Weighted Anderson clusters for a spin-(½, 1) Heisenberg strip with two sites, two triangles and one square per cell

Each cell n ∈ ℤ has spins aₙ and bₙ of lengths ½ and 1 (ħ = 1), and

H = Σₙ [2 (aₙ·bₙ + bₙ·aₙ₊₂) + aₙ·bₙ₊₁ + aₙ·aₙ₊₂ + bₙ·bₙ₊₂].

Bound the ground-state energy per cell, e, by sharing each coupling among its copies in a finite cluster, equally and then optimally.

Gaps come from the printed, rounded bounds.

If the translates of K add up to H, then e is at least K's lowest level. All bounds are verified and rounded outwards. On the consecutive sites a₁, b₁, a₂, b₂, a₃, b₃ (written a₁…b₃), equal shares give

K = (2/3) (a₁·b₁ + a₂·b₂ + a₃·b₃) + (1/2) (a₁·b₂ + a₂·b₃) + a₁·a₃ + b₁·b₃ + 2 b₁·a₃.

The sectors of K begin at −4.431 for total spin ½ (13 multiplets), −3.873 for 3/2 (17), −2.508 for 5/2 (12), −0.500 for 7/2 (5) and 3.75 for 9/2 (1). So e ≥ −4.431.

The lowest multiplet has ⟨a₁·b₁⟩ = 0.06, ⟨a₂·b₂⟩ = −0.81 and ⟨a₃·b₃⟩ = 0.41; ⟨a₁·b₂⟩ = −0.98 and ⟨a₂·b₃⟩ = −0.51. To first order, moving part of a positive coupling to a copy with a higher mean raises the level. Optimizing and rounding gives

K = 0.25 a₁·b₁ + 1.75 a₃·b₃ + 0.5 a₁·b₂ + 0.5 a₂·b₃ + a₁·a₃ + b₁·b₃ + 2 b₁·a₃.

The sectors of K begin at −3.8913 for total spin ½, −3.473 for 3/2, −2.761 for 5/2, −1.426 for 7/2 and 3.75 for 9/2. So e ≥ −3.892. This cluster's −3.888 in the table below uses the shares before rounding.

Matrix-product states of bond dimension χ give e ≤ −2.305 (χ = 2), −2.512 (χ = 4), −2.665 (χ = 8), −2.723 (χ = 16), −2.754 (χ = 32) and −2.769 (χ = 48). For 8 of the 11 clusters tried, picked by their results, the table has the lower bound with equal shares, that level's total spin, and the bound with optimized shares. A gap is the distance to −2.769 as a fraction of |e| ≈ 2.769.

cluster | spins | states | equal shares | total spin | gap | optimized | gap | time
a₁…b₃ | 6 | 216 | −4.431 | ½ | 60% | −3.888 | 40% | 0.04 s
b₁…b₄ | 7 | 648 | −3.641 | ½ | 31% | −3.522 | 27% | 0.09 s
b₁…a₅ | 8 | 1296 | −3.936 | 0 | 42% | −3.291 | 19% | 0.2 s
a₁…a₅ | 9 | 2592 | −3.707 | ½ | 34% | −3.233 | 17% | 0.4 s
b₁…b₅ | 9 | 3888 | −3.393 | 1 | 23% | −3.105 | 12% | 0.8 s
a₁…b₅ | 10 | 7776 | −3.386 | ½ | 22% | −3.081 | 11% | 2 s
b₁…a₆ | 10 | 7776 | −3.471 | ½ | 25% | −3.068 | 11% | 1 s
a₁…a₆ | 11 | 15552 | −3.497 | 0 | 26% | −3.058 | 10% | 3 s

So −3.058 ≤ e ≤ −2.769. The lower bound comes from the row a₁…a₆, by a separate certificate that is not printed. Optimized, b₁…a₅ already beats the −3.386 of ten spins with equal shares. On a₁…a₅ optimizing gains 0.474. With the rest kept equal, reweighting aₙ·bₙ and bₙ·aₙ₊₂ alone recovers 85% of the unrounded gain; aₙ·bₙ₊₁, aₙ·aₙ₊₂ and bₙ·bₙ₊₂ alone, 14% (separate gains need not add up).

On a₁…a₆, the rounded shares below, listed from left to right, prove e ≥ −3.060. This cluster's −3.058 in the table above uses the shares before rounding. At the optimum, some state of the lowest level gives all copies of a term one mean. The means are uncertified.

term | copies' means at equal shares | new shares | common mean at the optimum | trial state
aₙ·bₙ | −0.85, −0.83, 0.13, 0.28, −0.36 | 0.05, 0.09, 0.91, 0.55, 0.4 | −0.062 | −0.129
aₙ·bₙ₊₁ | −0.14, −0.24, −0.49, −0.73 | 0.03, 0.26, 0.37, 0.34 | −0.601 | −0.479
aₙ·aₙ₊₂ | 0.09, 0.15, −0.29, −0.11 | 0.17, 0.19, 0.35, 0.29 | −0.153 | −0.138
bₙ·bₙ₊₂ | −1.08, −1.24, −1.03 | 0.46, 0.19, 0.35 | −0.999 | −0.810
bₙ·aₙ₊₂ | −0.60, −0.60, −0.42, −0.96 | 0.72, 0.54, 0.63, 0.11 | −0.591 | −0.543

Periodic rings have the uncertified energies per cell −2.5394 for 5 cells (above [−3.058, −2.769]) and −2.8709 for 6 (inside).

With coupling J on aₙ·bₙ and bₙ·aₙ₊₂, the cluster a₁…b₃ has these rounded best shares. The upper bounds use χ ≤ 16.

J | equal-share bound | shares of aₙ·bₙ | aₙ·bₙ₊₁ | e ≥ | e ≤
0.5 | −3.241 | 0.12, −0.04, 0.42 | 0.52, 0.48 | −3.046 | −2.297
1 | −3.532 | 0.2, −0.15, 0.95 | 0.65, 0.35 | −3.144 | −2.350
3 | −5.625 | 0.25, 0.25, 2.5 | 0, 1 | −4.804 | −3.678
4 | −6.961 | 0.25, 0.5, 3.25 | 0.25, 0.75 | −5.767 | −5.092